Barta and Temple with polynomials for a quadratic-plus-quartic potential in a disc

(a) A particle in the unit disc, with ψ = 0 on the boundary, has H = −∇² + V with V = 8r² + 2r⁴ (ħ²/2m = 1). E₀ is its lowest energy with angular momentum ℓ = 1. Enclose E₀.
(b) As in (a), with V = 8r² + 12r⁴.
(c) As in (a), with V = 8r² + 20r⁴.

Bounds are rounded outwards (lower ones down, upper ones up), the second level without V is rounded down, and energy variances are rounded up. Gaps and percentages come from the rounded numbers as printed.

(a) Writing ψ = re^(iθ)f(r) makes f a radial function in 4 dimensions, with ∇²f = f″ + 3f′/r and weight r³.

If f > 0 inside, Barta's inequality gives E₀ ≥ inf U, where U = Hf/f.

For f = (1 − r²)(1 − r²/2) = 1 − 3r²/2 + r⁴/2, Hf = 12 − 4r² − 10r⁴ + r⁶ + r⁸, and
  (2 − r²)(U − 12) = 28r² − 4r⁴ − 2r⁶ = r²(1 − r²)(6 + 2r²) + 22r² ≥ 0
so E₀ ≥ 12.

For f = (1 − r²)(1 − 11r²/10 + r⁴/2) = 1 − 21r²/10 + 8r⁴/5 − r⁶/2, Hf = 84/5 − 152r²/5 + 46r⁴/5 + 43r⁶/5 − 4r⁸/5 − r¹⁰, and
  (1 − r)(1 + r)(10 − 11r² + 5r⁴)(U − 84/5) = 244r²/5 − 884r⁴/5 + 170r⁶ − 8r⁸ − 10r¹⁰ = r²(r² − 1/2)²[(1 − r²)(28 + 10r²) + 125/2] + 64r²(r² − 409/640)² + 239r²/6400 ≥ 0
so E₀ ≥ 84/5 = 16.8.

Without V the second level of this sector is j² > 49, with j the second zero of the Bessel function of order 1. As
  V = 8r² + 2r⁴ ≥ 0
H's second level is E₁ ≥ 49 = ρ. If E₁ ≥ ρ, then (H − E₀)(H − ρ) ≥ 0, so a state of mean energy η < ρ and variance σ² gives Temple's bounds η − σ²/(ρ − η) ≤ E₀ ≤ η.

For f = 1 − 2r² + 4r⁴/3 − r⁶/3, (H − 18)f = −2 + 12r² − 22r⁴ + 38r⁶/3 − 2r¹⁰/3. Averaging over the normalized measure, ⟨rⁿ⟩ = 4/(n + 4). Then
  ‖f‖² = ⟨1 − 4r² + 20r⁴/3 − 6r⁶ + 28r⁸/9 − 8r¹⁰/9 + r¹²/9⟩ = 1 − 8/3 + 10/3 − 12/5 + 28/27 − 16/63 + 1/36 = 293/3780
  (f, (H − 18)f) = ⟨−2 + 16r² − 146r⁴/3 + 220r⁶/3 − 176r⁸/3 + 212r¹⁰/9 − 26r¹²/9 − 8r¹⁴/9 + 2r¹⁶/9⟩ = −2 + 32/3 − 73/3 + 88/3 − 176/9 + 424/63 − 13/18 − 16/81 + 2/45 = −193/5670
  ‖(H − 18)f‖² = ⟨4 − 48r² + 232r⁴ − 1736r⁶/3 + 788r⁸ − 1664r¹⁰/3 + 1300r¹²/9 + 88r¹⁴/3 − 152r¹⁶/9 + 4r²⁰/9⟩ = 4 − 32 + 116 − 3472/15 + 788/3 − 3328/21 + 325/9 + 176/27 − 152/45 + 2/27 = 47/945
so η = 18 + (−193/5670)/(293/3780) = 15436/879 and σ² = (47/945)/(293/3780) − (386/879)² < 0.449. Thus E₀ ≥ 15436/879 − 0.449/(49 − 15436/879) > 17.5465.

So 17.5465 ≤ E₀ ≤ 17.5609, a gap of 0.097% of the kinetic energy (14.8). Numerically (uncertified) E₀ ≈ 17.55479. On the same scale the lower bounds 12.0000, 16.8000 and 17.5465 miss it by 38%, 5.1% and 0.056%, and the upper by 0.041%.

(b) For f = (1 − r²)(1 − r²/2) = 1 − 3r²/2 + r⁴/2, Hf = 12 − 4r² − 14r⁶ + 6r⁸, and
  (2 − r²)(U − 12) = 28r² + 16r⁴ − 12r⁶ = r⁴(16 − 12r²) + 28r² ≥ 0
so E₀ ≥ 12.

For f = (1 − r²)(1 − 5r²/4 + 5r⁴/8) = 1 − 9r²/4 + 15r⁴/8 − 5r⁶/8, Hf = 18 − 37r² + 24r⁴ − 12r⁶ + 35r⁸/2 − 15r¹⁰/2, and
  (1 − r)(1 + r)(8 − 10r² + 5r⁴)(U − 18) = 28r² − 78r⁴ − 6r⁶ + 140r⁸ − 60r¹⁰ = r⁴(r² − 1/2)²(80 − 60r²) + 89r²(r² − 49/89)² + 91r²/89 ≥ 0
so E₀ ≥ 18.

As
  V = 8r² + 12r⁴ ≥ 0
H's second level is E₁ ≥ 49 = ρ.

For f = 1 − 21r²/10 + 3r⁴/2 − 2r⁶/5, (H − 19)f = −11/5 + 119r²/10 − 141r⁴/10 − 28r⁶/5 + 74r⁸/5 − 24r¹⁰/5. Averaging over the normalized measure, ⟨rⁿ⟩ = 4/(n + 4). Then
  ‖f‖² = ⟨1 − 21r²/5 + 741r⁴/100 − 71r⁶/10 + 393r⁸/100 − 6r¹⁰/5 + 4r¹²/25⟩ = 1 − 14/5 + 741/200 − 71/25 + 131/100 − 12/35 + 1/25 = 101/1400
  (f, (H − 19)f) = ⟨−11/5 + 413r²/25 − 4239r⁴/100 + 2137r⁶/50 + 13r⁸/20 − 966r¹⁰/25 + 863r¹²/25 − 328r¹⁴/25 + 48r¹⁶/25⟩ = −11/5 + 826/75 − 4239/200 + 2137/125 + 13/60 − 276/25 + 863/100 − 656/225 + 48/125 = −19/1800
  ‖(H − 19)f‖² = ⟨121/25 − 1309r²/25 + 4073r⁴/20 − 15547r⁶/50 + 41r⁸/100 + 13282r¹⁰/25 − 12506r¹²/25 − 152r¹⁴/5 + 1364r¹⁶/5 − 3552r¹⁸/25 + 576r²⁰/25⟩ = 121/25 − 2618/75 + 4073/40 − 15547/125 + 41/300 + 26564/175 − 6253/50 − 304/45 + 1364/25 − 7104/275 + 96/25 = 45047/693000
so η = 19 + (−19/1800)/(101/1400) = 17138/909 and σ² = (45047/693000)/(101/1400) − (133/909)² < 0.88. Thus E₀ ≥ 17138/909 − 0.88/(49 − 17138/909) > 18.8244.

So 18.8244 ≤ E₀ ≤ 18.8537, a gap of 0.20% of the kinetic energy (14.9). Numerically (uncertified) E₀ ≈ 18.83338. On the same scale the lower bounds 12.0000, 18.0000 and 18.8244 miss it by 46%, 5.6% and 0.060%, and the upper by 0.14%.

(c) For f = (1 − r²)(1 − r²/2) = 1 − 3r²/2 + r⁴/2, Hf = 12 − 4r² + 8r⁴ − 26r⁶ + 10r⁸, and
  (2 − r²)(U − 12) = 28r² + 32r⁴ − 20r⁶ = r⁴(32 − 20r²) + 28r² ≥ 0
so E₀ ≥ 12.

For f = (1 − r²)(1 − 11r²/8 + 3r⁴/4) = 1 − 19r²/8 + 17r⁴/8 − 3r⁶/4, Hf = 19 − 43r² + 37r⁴ − 61r⁶/2 + 73r⁸/2 − 15r¹⁰, and
  (1 − r)(1 + r)(8 − 11r² + 6r⁴)(U − 151/8) = 1 + 117r²/8 − 199r⁴/8 − 523r⁶/4 + 292r⁸ − 120r¹⁰ = (r² − 1/2)²[r⁴(172 − 120r²) + 285r²/4 + 27/8] + 5/32 + 3r²/16 ≥ 0
so E₀ ≥ 151/8 = 18.875.

As
  V = 8r² + 20r⁴ ≥ 0
H's second level is E₁ ≥ 49 = ρ.

For f = 1 − 9r²/4 + 7r⁴/4 − r⁶/2, (H − 20)f = −2 + 11r² − 9r⁴ − 21r⁶ + 31r⁸ − 10r¹⁰. Averaging over the normalized measure, ⟨rⁿ⟩ = 4/(n + 4). Then
  ‖f‖² = ⟨1 − 9r²/2 + 137r⁴/16 − 71r⁶/8 + 85r⁸/16 − 7r¹⁰/4 + r¹²/4⟩ = 1 − 3 + 137/32 − 71/20 + 85/48 − 1/2 + 1/16 = 31/480
  (f, (H − 20)f) = ⟨−2 + 31r²/2 − 149r⁴/4 + 39r⁶/2 + 57r⁸ − 112r¹⁰ + 349r¹²/4 − 33r¹⁴ + 5r¹⁶⟩ = −2 + 31/3 − 149/8 + 39/5 + 19 − 32 + 349/16 − 22/3 + 1 = −1/80
  ‖(H − 20)f‖² = ⟨4 − 44r² + 157r⁴ − 114r⁶ − 505r⁸ + 1100r¹⁰ − 337r¹² − 1122r¹⁴ + 1381r¹⁶ − 620r¹⁸ + 100r²⁰⟩ = 4 − 88/3 + 157/2 − 228/5 − 505/3 + 2200/7 − 337/4 − 748/3 + 1381/5 − 1240/11 + 50/3 = 347/4620
so η = 20 + (−1/80)/(31/480) = 614/31 and σ² = (347/4620)/(31/480) − (6/31)² < 1.13. Thus E₀ ≥ 614/31 − 1.13/(49 − 614/31) > 19.767.

So 19.767 ≤ E₀ ≤ 19.807, a gap of 0.26% of the kinetic energy (15.1). Numerically (uncertified) E₀ ≈ 19.7924. On the same scale the lower bounds 12.000, 18.875 and 19.767 miss it by 52%, 6.1% and 0.17%, and the upper by 0.097%.